Spin-polarized electrons in the n = 2 Landau level at ν = 1/9 with Thomas–Fermi repulsion: bounds in the thermodynamic limit

Spin-polarized electrons are restricted to the n = 2 Landau level of the infinite plane, at filling ν = 1/9. In units of the magnetic length ℓ and e²/ℓ, the potential's Fourier transform is 2πf(q)/q with f = q/(2 + q), the level's form factor is F(q) exp(−q²/4) with F = 1 − q² + (1/8) q⁴, and a uniform background cancels the q = 0 term. Bound e, the least energy per particle of a translation-invariant state.

Bounds are rounded outwards (lower ones down, upper ones up). Gaps come from the printed numbers.

A full level has the exchange energy −X, with X = ½∫ f F² exp(−q²/2) dq ≈ 0.1154142 (rounded up), and uniform Hartree–Fock has e₀ = −νX ≈ −0.012824. Fourier components b_G of the local filling add Σ b_G² U(G)/(2ν), where U is the direct minus the exchange potential. These periodic states (the crystals are triangular), averaged over translations, bound e from above. Each shows its first shells with |b_G| > 0.002, with U at the unrounded G, and r collects the other shells and the rounding.
Stripes of wave number 1.05, G ≈ 1.05, 2.10, 3.15: e₀ + (9/2)·[2·0.109²·(−0.041) + 2·0.102²·(−0.016) + 2·0.092²·(−0.018) + r] ≤ −0.021, with r ≈ −0.0003.
Electron crystal, G ≈ 0.90, 1.56, 1.80: e₀ + (9/2)·[6·0.091²·(−0.037) + 6·0.061²·(−0.013) + 6·0.050²·(−0.010) + r] ≤ −0.024060, with r ≈ −0.0002183.
Two-electron bubbles, G ≈ 0.63, 1.10, 1.27: e₀ + (9/2)·[6·0.090²·0.012 + 6·0.057²·(−0.039) + 6·0.044²·(−0.029) + r] ≤ −0.016, with r ≈ −0.0003.
Three-electron bubbles, G ≈ 0.52, 0.90, 1.04: e₀ + (9/2)·[6·0.090²·0.053 + 6·0.057²·(−0.037) + 6·0.043²·(−0.041) + r] ≤ −0.008, with r ≈ −0.00034.

The pair projector on relative angular momentum m has the Fourier transform 4π L_m(q²) exp(−q²/2), with Laguerre's L_m. A positive-definite interaction costs at least its Hartree energy less its self-energy, which for that projector is ν − (−1)^m per particle. Pairs with even m don't occur, so their energies can be changed freely, and the others can be lowered. So add any pair energies w_m with w_m ≤ 0 for odd m and P(q) = f F² + 2q Σ w_m L_m(q²) ≥ 0 for q ≥ 0. Then e ≥ −X − (8/9) Σ_even w_m + (10/9) Σ_odd w_m.
With w₀, …, w₆ = −0.04996, −0.00394, −0.02901, −0.0088, −0.03949, −0.00564, 0, Σ w_m L_m(x) = −0.13684 + 0.27452 x − 0.34875 x²/2! + 0.22316 x³/3! − 0.06769 x⁴/4! + 0.00564 x⁵/5!, at x = q². An exact root count shows P ≥ 0, with local minima of 1.1×10⁻⁵ at q ≈ 1.06, 8.2×10⁻⁵ at q ≈ 2.22 and 0.00092 at q ≈ 3.60. So e ≥ −0.1154142 + (−8/9)·(−0.11846) + (10/9)·(−0.01838) ≥ −0.030539.
With w₀, …, w₈ = −0.05954, −0.0095, −0.03432, −0.01258, −0.0431, −0.00815, −0.00246, −0.00076, 0, Σ w_m L_m(x) = −0.17041 + 0.34911 x − 0.46502 x²/2! + 0.34228 x³/3! − 0.14735 x⁴/4! + 0.03887 x⁵/5! − 0.00778 x⁶/6! + 0.00076 x⁷/7!, at x = q². An exact root count shows P ≥ 0, with local minima of 1.4×10⁻⁵ at q ≈ 0.99, 4.8×10⁻⁵ at q ≈ 1.98, 0.0015 at q ≈ 3.08 and 0.25 at q ≈ 4.37. So e ≥ −0.1154142 + (−8/9)·(−0.13942) + (10/9)·(−0.03099) ≥ −0.025919.

The table gives nearly the best such bound, with w_m to six places, as more m are used, so its rows are separate certificates that can beat the more coarsely rounded working above. It also describes the dual optimum (uncertified): the rings where P = 0, which carry all its structure factor, and its pairs per particle in each channel, which would be 2/9 without correlations.
m ≤ | e ≥ | gap | first rings, q | pairs, m = 1, 3, … | time
0 | −0.115415 | 813% | – | – | 40 ms
2 | −0.115415 | 813% | – | – | 0.1 s
4 | −0.115415 | 813% | – | – | 0.1 s
6 | −0.030536 | 58% | 1.06, 2.22, 3.60 | 0, 0, 0 | 0.3 s
8 | −0.025893 | 16% | 0.98, 1.97, 3.08 | 0, 0, 0, 0 | 0.2 s
12 | −0.024602 | 4.8% | 0.92, 1.73, 2.58 | 0, 0, 0, 0 | 0.3 s
20 | −0.024506 | 4.0% | 0.90, 1.66, 2.43 | 0, 0, 0, 0 | 0.6 s
32 | −0.024506 | 4.0% | 0.90, 1.64, 2.22 | 0, 0, 0, 0 | 1 s
So −0.024506 ≤ e ≤ −0.024060, with the lower bound from the row m ≤ 20, whose own certificate isn't printed. Gaps are shares of e₀ − (−0.024060) = 0.011236, and include the trial state's error.

Other fillings, with m ≤ 20:
ν | e ≥ | e ≤ | best state tried
1/6 | −0.034568 | −0.031981 | electron crystal
1/4 | −0.045894 | −0.041771 | two-electron bubbles
1/3 | −0.056399 | −0.050134 | two-electron bubbles
2/5 | −0.064538 | −0.056620 | three-electron bubbles
1/2 | −0.073849 | −0.066481 | stripes of wave number 1